Delsarte–Yudin bounds for 18 particles on a circle with the dome-shaped repulsion max(0, 1 − (r/1.1)²)²

N = 18 classical particles lie on the unit circle in ℝ², and r is the chord between two. The energy E sums max(0, 1 − (r/1.1)²)² over all 153 pairs, and E₀ is its minimum. Particles may coincide.

Bounds, including those on the energy's second difference in N, are rounded outwards (lower ones down, upper ones up). Gaps and the slack on the trial come from the printed bounds, and shares of the slack are rounded so that they add up.

Write max(0, 1 − (r/1.1)²)² as f(t), with t = x·y = 1 − r²/2. For a pair at the angle θ put P_k(t) = cos kθ. By the addition theorem, each structure factor S_k = 1 + (1/9) Σ_pairs P_k(t) is a sum of squares. For h = Σ c_k P_k,
E = 162 c₀ − 9 h(1) + Σ_pairs (f − h) + 9 Σ_(k≥1) c_k S_k,
so E₀ ≥ 162 c₀ − 9 h(1) if h ≤ f and c₁, c₂, … ≥ 0. Numerically f = 0.191 + 0.348 P₁ + 0.260 P₂ + 0.152 P₃ + 0.0599 P₄ + 0.00538 P₅ − 0.0123 P₆ − 0.00829 P₇ + 0.000349 P₈ + … The negative P₆ term rules out h = f.

Linear programs find h, and interval arithmetic proves h ≤ f. The dual optimum (uncertified) gives a particle w partners at each contact point t, and its first negative S_k shows the least degree worth trying next. Up to degree 1 nothing beats h = 0 noticeably.
degree | t (w) with w ≥ 0.01 | f(t) | lower bound | next S_k ≤ −0.002 (k ≤ 30) | seconds
2 | −1 (5.9), 0.438 (11.1) | 0, 0.005 | 0.4 | S₃ = −16 | 0.05
3 | −0.717 (8.8), 0.651 (8.2) | 0, 0.179 | 13.14 | S₄ = −16 | 0.04
4 | −1 (3.2), −0.454 (6.2), 0.551 (5.8), 1 (1.8) | 0, 0, 0.066, 1 | 19.480 | S₅ = −3.5 | 0.04
5 | −1 (3), −0.5 (6), 0.5 (6), 1 (2) | 0, 0, 0.03, 1 | 19.6265282 | – | 0.07

The best of 300 descents puts the particles on 6 sites, to within r = 0.02: 6 sites holding 3. Pairs of sites lie at t = −1 (×3), −1/2 (×6), 1/2 (×6). Its S_k start 0, 0, 0, 0, 0, 18, 0, 0. Its verified energy gives 19.6265282 ≤ E₀ ≤ 19.6265283. Random positions average 29.242, so the correlation energy (the amount that the upper bound saves) is 9.615. Relative to the correlation energy, the gap is 200% at degree 2, 67% at 3, 1.5% at 4 and under 0.0001% at 5.

A short certificate is exactly
h = 0.176699 + 0.33396 P₁ + 0.26334 P₂ + 0.15663 P₃ + 0.05995 P₄ + 0.00942 P₅,
with h ≤ f proved on 19 subintervals. It has h(1) = 0.999999 against f(1) = 1, so E₀ ≥ 19.62524. Its slack on the trial is 0.00129. From unrounded values, the S_k supply under 0.1% of that. The table shares out the rest, assigning the trial's pairs to the nearest local minimum of f − h.
t | P₁, P₂, P₃, P₄, P₅ | f | h | pairs | share of slack
−1 | −1, 1, −1, 1, −1 | 0 | −0.000021 | 27 | 44.3%
−0.5 | −0.5, −0.5, 1, −0.5, −0.5 | 0 | −0.000006 | 54 | 25.3%
0.5 | 0.5, −0.5, −1, −0.5, 0.5 | 0.030121 | 0.030114 | 54 | 29.0%
1 | 1, 1, 1, 1, 1 | 1.000000 | 0.999999 | 18 | 1.4%

The same h gives E₀ ≥ 0.0883495N² − 0.4999995N for every N.
N | lower | trial's sites × occupancy | upper
16 | 14.617 | 4×3 + 2×2 | 15.173
17 | 17.033 | 5×3 + 1×2 | 17.390
18 | 19.62524 | 6×3 | 19.6265283
19 | 22.394 | 1×4 + 5×3 | 22.773
20 | 25.339 | 2×4 + 4×3 | 25.923
With the best bounds for 18, this puts E₀(19) − 2E₀(18) + E₀(17) between 0.17 and 0.91.

Must particles come close? If all pairs have r ≥ r₀, h ≤ f is only needed there, and degree 30 gives E ≥ 19.6420 for r₀ = 0.02. That exceeds the upper bound, so every ground state has a pair with r < 0.02.